Shifting the density of five strictly correlated atoms on 10 sites of a simple cubic lattice

A finite lattice model has five atoms, at most one per site. The sites are A (0,1,0), B (1,1,0), C (0,2,0), D (0,0,1), E (0,1,1), F (6,0,0), G (5,0,1), H (6,0,1), J (5,0,2), K (5,1,2). The soft-core pair energy 200/(1 + r⁶/27) is rounded to w = 193, 154, 100, 36, 22, 1, 1, 1, 0, 0, 0, 0, 0, 0, 0, 0, 0, 0, 0 at squared distances r² = 1, 2, 3, 5, 6, 18, 20, 21, 25, 26, 27, 29, 30, 33, 36, 37, 38, 40, 41. For 0 ≤ x ≤ 0.85 the mean occupations are ρ = A 0.95 − x, B 0.35, C 0.45, D 0.9 − x, E 0.15 + x, F 0.1 + x, G 1 − x, H 0.65, J 0.15 + x, K 0.3. A plan is a mixture of configurations (lists of occupied sites) with these means, and V(x) is the least mean repulsion of any plan.

The pair energies are
    B   C   D   E F   G   H   J   K
A 193 193 154 193 0   0   0   0   0
B     154 100 154 0   1   0   1   1
C          36 154 0   0   0   0   0
D             193 0   0   0   0   0
E                 0   0   0   0   0
F                   154 193  36  22
G                       193 193 154
H                           154 100
J                               193

Lower bounds. For a potential u on the sites, let c be the least of repulsion minus summed u over the 252 configurations. Averaging over a plan gives V(x) ≥ c + Σ u_i ρ_i(x), a line of slope u_E + u_F + u_J − u_A − u_D − u_G. Each u below is optimal at the stated x, and a configuration that attains c is in brackets.
1. At x = 0, u = (210, 118, 53, 171, 210, 0, 196, 117, 117, 78) has c = 641 − 812 = −171 (ABDGH) and Σuρ = 763.05 − 250x, so V ≥ 592.05 − 250x.
2. At x = 0.85, u = (39, 1, 0, 39, 157, 136, 293, 293, 254, 161) has c = 576 − 879 = −303 (AEFGJ) and Σuρ = 679.5 + 176x, so V ≥ 376.5 + 176x.
3. Lines 1 and 2 cross at x ≈ 0.51, where u = (64, 26, 25, 0, 118, 0, 157, 157, 118, 25) has c = 576 − 457 = 119 (AEFGJ) and Σuρ = 383.1 + 15x, so V ≥ 502.1 + 15x.
4. Lines 1 and 3 cross at x ≈ 0.34, where u = (157, 65, 0, 118, 157, 0, 157, 157, 118, 25) has c = 641 − 654 = −13 (ABDGH) and Σuρ = 585.9 − 157x, so V ≥ 572.9 − 157x.
5. Lines 2 and 3 cross at x ≈ 0.78, where u = (39, 1, 0, 39, 157, 39, 196, 196, 157, 64) has c = 576 − 588 = −12 (AEFGJ) and Σuρ = 466.1 + 79x, so V ≥ 454.1 + 79x.
6. Lines 1 and 4 cross at x ≈ 0.21, where u = (196, 104, 39, 157, 196, 0, 196, 157, 157, 64) has c = 641 − 810 = −169 (ABDGH) and Σuρ = 751.65 − 196x, so V ≥ 582.65 − 196x.
7. Lines 3 and 4 cross at x ≈ 0.41, where u = (118, 65, 0, 118, 157, 39, 196, 196, 157, 64) has c = 537 − 628 = −91 (ADFGJ) and Σuρ = 634.65 − 79x, so V ≥ 543.65 − 79x.
8. Lines 1 and 6 cross at x ≈ 0.17, where u = (196, 104, 39, 157, 196, 0, 196, 117, 117, 64) has c = 641 − 770 = −129 (ABDGH) and Σuρ = 719.65 − 236x, so V ≥ 590.65 − 236x.
9. Lines 4 and 7 cross at x ≈ 0.38, where u = (118, 26, 0, 79, 118, 0, 157, 157, 118, 25) has c = 576 − 511 = 65 (ACDGH) and Σuρ = 494.25 − 118x, so V ≥ 559.25 − 118x.
10. Lines 3 and 7 cross at x ≈ 0.44, where u = (103, 65, 0, 103, 157, 39, 196, 196, 157, 64) has c = 576 − 652 = −76 (AEFGJ) and Σuρ = 606.9 − 49x, so V ≥ 530.9 − 49x.

Upper bounds. At both ends, and wherever the highest line changes, a plan attains it:
x = 0: 0.3 ABDGH + 0.15 ACDGH + 0.15 ACDGJ + 0.1 ACDGK + 0.1 ADGHK + 0.1 AEFGK + 0.05 ADEGH + 0.05 BCDGH costs 0.3·641 + 0.15·576 + 0.15·576 + 0.1·537 + 0.1·601 + 0.1·523 + 0.05·733 + 0.05·484 = 592.05.
Lines 1 and 8, x = 1.4/14 = 0.1: 0.2 ABDGH + 0.15 ACDGH + 0.15 ACDGJ + 0.15 BCDGH + 0.1 ADGHK + 0.1 AEFGK + 0.1 AEFJK + 0.05 ADEGH costs 0.2·641 + 0.15·576 + 0.15·576 + 0.15·484 + 0.1·601 + 0.1·523 + 0.1·444 + 0.05·733 = 567.05.
Lines 8 and 6, x = 8/40 = 0.2: 0.25 BCDGH + 0.2 AEFJK + 0.15 ACDGH + 0.1 ABDGH + 0.1 ADGHK + 0.1 AEFGJ + 0.05 ACDGJ + 0.05 ADEGH costs 0.25·484 + 0.2·444 + 0.15·576 + 0.1·641 + 0.1·601 + 0.1·576 + 0.05·576 + 0.05·733 = 543.45.
Lines 6 and 4, x = 9.75/39 = 0.25: 0.3 BCDGH + 0.2 AEFJK + 0.15 ACDGH + 0.1 AEFGJ + 0.05 ABDGH + 0.05 ADEGH + 0.05 ADFJK + 0.05 ADGHK + 0.05 AEGHJ costs 0.3·484 + 0.2·444 + 0.15·576 + 0.1·576 + 0.05·641 + 0.05·733 + 0.05·405 + 0.05·601 + 0.05·733 = 533.65.
Lines 4 and 9, x = 13.65/39 = 0.35: 0.35 BCDGH + 0.2 AEFJK + 0.15 AEFGJ + 0.1 ADGHK + 0.1 AEFHJ + 0.05 ACDGH + 0.05 CDEHJ costs 0.35·484 + 0.2·444 + 0.15·576 + 0.1·601 + 0.1·576 + 0.05·576 + 0.05·537 = 517.95.
Lines 9 and 7, x = 15.6/39 = 0.4: 0.35 BCDGH + 0.2 AEFJK + 0.15 AEFHJ + 0.1 AEFGJ + 0.05 ADGHK + 0.05 AEGHK + 0.05 CDEHJ + 0.05 CDFGJ costs 0.35·484 + 0.2·444 + 0.15·576 + 0.1·576 + 0.05·601 + 0.05·640 + 0.05·537 + 0.05·419 = 512.05.
Lines 7 and 10, x = 12.75/30 = 0.425: 0.35 BCDGH + 0.225 AEFJK + 0.175 AEFHJ + 0.075 CDFGJ + 0.05 AEFGJ + 0.05 AEGHK + 0.025 AEGHJ + 0.025 CDEHJ + 0.025 DEGHK costs 0.35·484 + 0.225·444 + 0.175·576 + 0.075·419 + 0.05·576 + 0.05·640 + 0.025·733 + 0.025·537 + 0.025·640 = 510.075.
Lines 10 and 3, x = 28.8/64 = 0.45: 0.3 BCDGH + 0.2 AEFJK + 0.15 AEFHJ + 0.1 AEGHK + 0.1 CDFGJ + 0.05 AEFGJ + 0.05 BEFHJ + 0.05 CDEHJ costs 0.3·484 + 0.2·444 + 0.15·576 + 0.1·640 + 0.1·419 + 0.05·576 + 0.05·538 + 0.05·537 = 508.85.
Lines 3 and 5, x = 48/64 = 0.75: 0.35 BEFHJ + 0.15 AEFHJ + 0.15 CEFJK + 0.1 CDFGJ + 0.1 CEGHK + 0.05 AEFJK + 0.05 CDEHJ + 0.05 CEFGJ costs 0.35·538 + 0.15·576 + 0.15·405 + 0.1·419 + 0.1·601 + 0.05·444 + 0.05·537 + 0.05·537 = 513.35.
Lines 5 and 2, x = 77.6/97 = 0.8: 0.35 BEFHJ + 0.25 CEFJK + 0.1 AEFHJ + 0.05 AEGHJ + 0.05 CDFGJ + 0.05 CEFGJ + 0.05 CEFHJ + 0.05 CEGHK + 0.05 DEFHJ costs 0.35·538 + 0.25·405 + 0.1·576 + 0.05·733 + 0.05·419 + 0.05·537 + 0.05·537 + 0.05·601 + 0.05·576 = 517.3.
x = 0.85: 0.35 BEFHJ + 0.25 CEFJK + 0.1 CEFGJ + 0.1 CEFHJ + 0.05 AEFHJ + 0.05 AEGHJ + 0.05 DEFHJ + 0.05 EFHJK costs 0.35·538 + 0.25·405 + 0.1·537 + 0.1·537 + 0.05·576 + 0.05·733 + 0.05·576 + 0.05·698 = 526.1.
Mixing neighbouring plans attains it in between, so V is exact throughout. Its greatest sag below its end-to-end chord is 49, and relative to that the largest gap was 90% with 2 lines, 25% with 3, 5.8% with 4 to 6, 2.1% with 7, 2.0% with 8 and 1.0% with 9.

At a kink two potentials are optimal, so their difference stops a combination of counts n from fluctuating:
x | slope | in every optimal plan
0.1 | −250 → −236 | n(FGHJ) = 2
0.2 | −236 → −196 | n(HJ) = 1
0.25 | −196 → −157 | n(FH) = 1
0.35 | −157 → −118 | n(ABDE) = 2
0.4 | −118 → −79 | n(AC) = 1
0.425 | −79 → −49 | n(AD) = 1
0.45 | −49 → 15 | n(C) − n(D) = 0
0.75 | 15 → 79 | n(ABC) = 1
0.8 | 79 → 176 | n(FGHJK) = 3
For any bias b between 79 and 176, V(x) − bx is least at x = 0.8.